Cutting a C₁₂H₁₂ dication with one hexagon into fragments: lower bounds in the Hubbard model

The neutral parent is C₁₂H₁₂, with the SMILES C=CC=CC1=CC=CC(=C)C1=C. Its 12 carbons, numbered in that order, have one π orbital each, and the 12 bonds are 1–2–…–10, 11–12, 5–11 and 9–11. The Hamiltonian is H = −Σ tᵢⱼhᵢⱼ + U Σ nᵢ↑nᵢ↓, where hᵢⱼ = Σσ (c†ᵢσ cⱼσ + h.c.) hops along a bond. The hopping tᵢⱼ is 0.9 on 2–3, 4–5, 5–11, 6–7, 8–9 and 9–11, and 1.1 on the other bonds, with U = 2.

We bound E₀, the lowest energy of this finite lattice model with 10 π electrons, using interacting pieces of at most six atoms.

Bounds are rounded outwards (lower ones down, upper ones up), unless marked “about”. Gaps and percentages come from the printed numbers.

From above, the best determinant found, which breaks spin symmetry with |n↑ − n↓| up to 0.34, gives −10.486 and a Lanczos vector of spin 0 over 627,264 determinants gives E₀ ≤ −11.233, with a hopping energy of −13.9. For a lower bound, put xᵢ = nᵢ − 1 and qᵢ = xᵢ²/2. Since Σxᵢ = −2, the on-site terms equal 2Σqᵢ − 2, and any multiple μ(Σxᵢ + 2) can be subtracted. If H is cut into pieces, E₀ is at least the sum of their lowest eigenvalues, each taken over all electron numbers N and spins S (Anderson's bound).

Start with the bonds. Each term is shared equally among those of the 12 pieces that contain it. Here μ = −1.8, which leaves a constant of 1.6. Like pieces share a row.

piece | how many | N, S | energy ≥
−1.1h₁₂ + 2q₁ + q₂ + 1.8x₁ + 0.9x₂ | 1 | 1, 1/2 | −1.719
−0.9h₂₃ + q₂ + q₃ + 0.9(x₂ + x₃) | 2 | 2, 0 | −1.369
−1.1h₃₄ + q₃ + q₄ + 0.9(x₃ + x₄) | 2 | 2, 0 | −1.757
−0.9h₄₅ + q₄ + (2/3)q₅ + 0.9x₄ + 0.6x₅ | 2 | 2, 0 | −1.447
−1.1h₅₆ + (2/3)q₅ + q₆ + 0.6x₅ + 0.9x₆ | 1 | 2, 0 | −1.837
−0.9h₅,₁₁ + (2/3)(q₅ + q₁₁) + 0.6(x₅ + x₁₁) | 2 | 2, 0 | −1.498
−1.1h₉,₁₀ + (2/3)q₉ + 2q₁₀ + 0.6x₉ + 1.8x₁₀ | 2 | 2, 0 | −1.806

So E₀ ≥ 1.6 − 1.719 − 2×1.369 − 2×1.757 − 2×1.447 − 1.837 − 2×1.498 − 2×1.806 = −17.710. The pieces' ground states disagree: ⟨q₆⟩ is 0.183 in {6, 7} but 0.207 in {5, 6} (the trial state has 0.207). Moving a little of a term to the piece where it contributes the higher energy raises the sum.

The next table tunes the shares, then adds a free-electron piece that spans the whole graph (its minimum is −Σ|one-electron levels|), and then lets overlapping pieces trade terms Sᵢ·Sⱼ, xᵢxⱼ and longer hops that cancel in the sum. Each entry has its own tuned μ. A piece that lies inside a larger one is dropped. A linking piece is a bond that those rings miss, with its neighbours if that makes at most six.

pieces | how many | atoms in each | equal | tuned | free piece | trades | gap/hopping energy | seconds
bonds | 12 | 2 | −17.600 | −17.417 | −13.205 | −13.205 | 14% | 2.4
stars (an atom and its neighbours) | 9 | 3–4 | −13.166 | −12.470 | −12.313 | −11.975 | 5.3% | 3.6
connected triples | 15 | 3 | −14.289 | −13.479 | −12.612 | −12.262 | 7.4% | 5.3
hexagons with linking pieces | 6 | 4–6 | −12.986 | −11.939 | −11.917 | −11.659 | 3.1% | 10
connected sets of four | 21 | 4 | −13.946 | −12.078 | −12.020 | −11.757 | 3.8% | 19
bonds with all their neighbours | 9 | 4–6 | −13.115 | −11.890 | −11.868 | −11.563 | 2.4% | 22

For the bonds with all their neighbours, the three steps remove 65%, 1% and 16% of the equal shares' gap. Without the free piece, the tuned bonds do worse than simply dropping U, which gives about −14.68.

Here is a whole certificate on the bonds with all their neighbours, with the shares from the column “tuned” rounded. Here μ = −0.86, which leaves a constant of −0.28. Two pieces are left with no terms. A piece's slack is its mean in the trial state less its bound.

piece | copies | N, S | energy ≥ | slack
−1.1h₁₂ − 0.9h₂₃ − 0.69h₃₄ + 2(q₁ + q₂) + 1.66q₃ + 0.67q₄ + 0.86(x₁ + x₂) + 0.64x₃ + 0.44x₄ | 1 | 3, 1/2 | −2.723 | 0.059
−0.41h₃₄ − 0.71h₄₅ − 0.46h₅₆ − 0.29h₅,₁₁ + 0.34q₃ + 1.23q₄ + 1.24q₅ + 0.31q₆ + 0.1q₁₁ + 0.22x₃ + 0.41x₄ + 0.49x₅ + 0.1x₆ − 0.01x₁₁ | 1 | 4, 0 | −1.748 | 0.194
−0.19h₄₅ − 0.2h₅₆ − 0.32h₅,₁₁ − 0.1h₉,₁₁ − 0.36h₁₁,₁₂ + 0.1q₄ + 0.6q₅ + 0.17q₆ + 0.62q₁₁ + 0.65q₁₂ + 0.01x₄ + 0.22x₅ + 0.04x₆ − 0.02x₉ + 0.31x₁₁ + 0.3x₁₂ | 1 | 6, 1 | −1.067 | 0.083
−0.44h₅₆ − 0.84h₆₇ − 0.67h₇₈ + 0.12q₅ + 1.48q₆ + 1.59q₇ + 0.59q₈ + 0.17x₅ + 0.7x₆ + 0.6x₇ + 0.31x₈ | 1 | 3, 1/2 | −2.035 | 0.139
−0.29h₅,₁₁ − 0.33h₈₉ − 0.61h₉,₁₀ − 0.62h₉,₁₁ − 0.74h₁₁,₁₂ + 0.04q₅ + 0.21q₈ + 1.11q₉ + 1.12q₁₀ + 1.3q₁₁ + 1.35q₁₂ − 0.02x₅ − 0.01x₈ + 0.47x₉ + 0.5x₁₀ + 0.58x₁₁ + 0.56x₁₂ | 1 | 4, 0 | −2.362 | 0.093
−0.06h₆₇ − 0.11h₇₈ − 0.04h₈₉ + 0.04q₆ + 0.17q₇ + 0.19q₈ + 0.01q₉ + 0.02x₆ + 0.07x₇ + 0.08x₈ + 0.01x₉ | 1 | 4, 0 | −0.218 | 0.019
−0.32h₇₈ − 0.53h₈₉ − 0.49h₉,₁₀ − 0.18h₉,₁₁ + 0.24q₇ + 1.01q₈ + 0.88(q₉ + q₁₀) − 0.02q₁₁ + 0.19x₇ + 0.48x₈ + 0.4x₉ + 0.36x₁₀ − 0.02x₁₁ | 1 | 5, 1/2 | −1.472 | 0.084

So E₀ ≥ −0.28 − 2.723 − 1.748 − 1.067 − 2.035 − 2.362 − 0.218 − 1.472 = −11.905. The slacks add up to 0.671, which is this certificate's gap up to rounding, and 29% of that lies in the piece on {3, 4, 5, 6, 11}. The best entry in the table of all the cuts gives −11.563 ≤ E₀ ≤ −11.233.